Bounds on Li₂H⁵⁺ (isosceles triangle with apex angle 90°, R = 2 bohr) carried over from other molecules

Two electrons move in the continuum around fixed nuclei: Li(1) and Li(2) are each a distance R from H, at an angle of 90°, where R = 2. In atomic units Ĥ = h₁ + h₂ + 1/r₁₂, with h = −∇²/2 − 3/r_Li(1) − 1/r_H − 3/r_Li(2). Energies omit the nuclear repulsion, 2·3/2 + 9/2.828 ≈ 6.182. The point group is C2v, with Li(1) at (0, 1.41, −0.20), H at (0, 0, 1.21) and Li(2) at (0, −1.41, −0.20). How well do certified results for other charges and sizes bound the energy E of its lowest singlet and triplet, with no new integral?

Bounds are rounded outwards (lower ones down, upper ones up), with L/κ and its weighted sum rounded down and the cost of missing charge up. Percentages come from the printed numbers.

Let another molecule have the certified lower bound L, and fit on some of these centres when enlarged κ times. Scaling gives κT − ΣZ/r + 1/r₁₂ ≥ L/κ with its charges Z, where T is the kinetic energy. Averaging over equivalent placings shares those charges out. From a library of solved molecules of comparable charge and size, a linear program picks some, with weights w that use no more repulsion than Ĥ has (Σw ≤ 1), and leave a share t = 1 − Σwκ ≥ 0 of T. If charges totalling z are missing once w is rounded down, they and tT are bounded like a hydrogenic atom, which costs z²/t for singlets and 5z²/(8t) for triplets. Then E is at least Σ wL/κ less that cost. Each row names a molecule, its charges and the centres that it is put on, and κ is the first two centres' distance here over that in the molecule (rounded up if irrational).

singlets of diatomics | L | κ | Z at Li(1) | Z at H | L/κ | w
Li₂⁴⁺ (3, 3) on Li(1), H | −11.539 | 2/2 = 1 | 1.5 | 3 | −11.539 | 0.211
Li₂⁴⁺ (3, 3) on Li(1), H | −10.670 | 2/3 = 2/3 | 1.5 | 3 | −16.005 | 0.121
Be₂⁶⁺ (4, 4) on Li(1), Li(2) | −18.805 | 2.828427/2.5 ≈ 1.13138 | 4 | 0 | −16.622 | 0.625
weighted sum |  | 239707/240000 | 2.998 | 0.996 | −14.7601 | 0.957

With z = 2·0.002 + 0.004 and t = 293/240000, E ≥ −14.7601 − 0.0525 = −14.8126.

singlets of up to three centres | L | κ | Z at Li(1) | Z at H | L/κ | w
Be₂Li⁹⁺ (4, 3, 4) on Li(1), H, Li(2) | −25.028 | 2/1.25 = 1.6 | 4 | 3 | −15.643 | 0.317
Be₂⁶⁺ (4, 4) on Li(1), H | −18.805 | 2/2.5 = 0.8 | 2 | 4 | −23.507 | 0.012
Be₂⁶⁺ (4, 4) on Li(1), Li(2) | −18.805 | 2.828427/2.5 ≈ 1.13138 | 4 | 0 | −16.622 | 0.426
weighted sum |  | 0.99876788 | 2.996 | 0.999 | −12.3219 | 0.755

With z = 2·0.004 + 0.001 and t = 0.00123212, E ≥ −12.3219 − 0.0658 = −12.3877. From above, the library's best singlet trial function for this shape, that of Be₂H⁷⁺ (4, 1, 4) on Li(1), H, Li(2), with κ = 4/3, has T ≤ 15.918, 1/r₁₂ ≤ 0.482 and Σ1/r ≥ 4.462 at Li(1)/Li(2) and 1.350 at H, so E ≤ 15.918/(4/3)² + (0.482 − 6·4.462 − 1.350)/(4/3) ≤ −11.776.

triplets of diatomics | L | κ | Z at Li(1) | Z at H | L/κ | w
Li₂⁴⁺ (3, 3) on Li(1), Li(2) | −10.670 | 2.828427/3 ≈ 0.94281 | 3 | 0 | −11.318 | 0.079
BeLi⁵⁺ (4, 3) on H, Li(1) | −15.518 | 2/2 = 1 | 1.5 | 4 | −15.518 | 0.25
Be₂⁶⁺ (4, 4) on Li(1), Li(2) | −18.805 | 2.828427/2.5 ≈ 1.13138 | 4 | 0 | −16.622 | 0.596
weighted sum |  | 0.99878447 | 2.996 | 1 | −14.6804 | 0.925

With z = 2·0.004 and t = 0.00121553, E ≥ −14.6804 − 0.0330 = −14.7134.

triplets of up to three centres | L | κ | Z at Li(1) | Z at H | L/κ | w
LiHe₂⁵⁺ (3, 2, 2) on Li(1), H, Li(2) | −10.307 | 2/2 = 1 | 2.5 | 2 | −10.307 | 0.242
Be₂Li⁹⁺ (4, 3, 4) on Li(1), H, Li(2) | −24.965 | 2/1.25 = 1.6 | 4 | 3 | −15.604 | 0.171
Be₂⁶⁺ (4, 4) on Li(1), Li(2) | −18.805 | 2.828427/2.5 ≈ 1.13138 | 4 | 0 | −16.622 | 0.426
weighted sum |  | 0.99756788 | 2.993 | 0.997 | −12.2436 | 0.839

With z = 2·0.007 + 0.003 and t = 0.00243212, E ≥ −12.2436 − 0.0743 = −12.3179. From above, the library's best triplet trial function for this shape, that of Be₂H⁷⁺ (4, 1, 4) on Li(1), H, Li(2), with κ = 4/3, has T ≤ 15.939, 1/r₁₂ ≤ 0.480 and Σ1/r ≥ 4.465 at Li(1)/Li(2) and 1.350 at H, so E ≤ 15.939/(4/3)² + (0.480 − 6·4.465 − 1.350)/(4/3) ≤ −11.779.

Solving this system directly shows the losses. In brackets is each bound's distance from the direct upper bound, relative to the ionization energy (the ion's ground energy, from a separate trial function, less this level's upper bound: −6.085 + 11.781 = 5.696 for ¹A₁, −6.085 + 11.780 = 5.695 for ³B₂):

spin | direct enclosure | direct, without electron repulsion | carried lower bounds | carried upper bound
singlet | [−11.7816858, −11.7816625] | −12.182 (7.0%) | −14.8126 (53%), −12.3877 (11%) | −11.776 (0.099%)
triplet | [−11.78092438, −11.78091691] | −12.154 (6.6%) | −14.7134 (51%), −12.3179 (9.4%) | −11.779 (0.034%)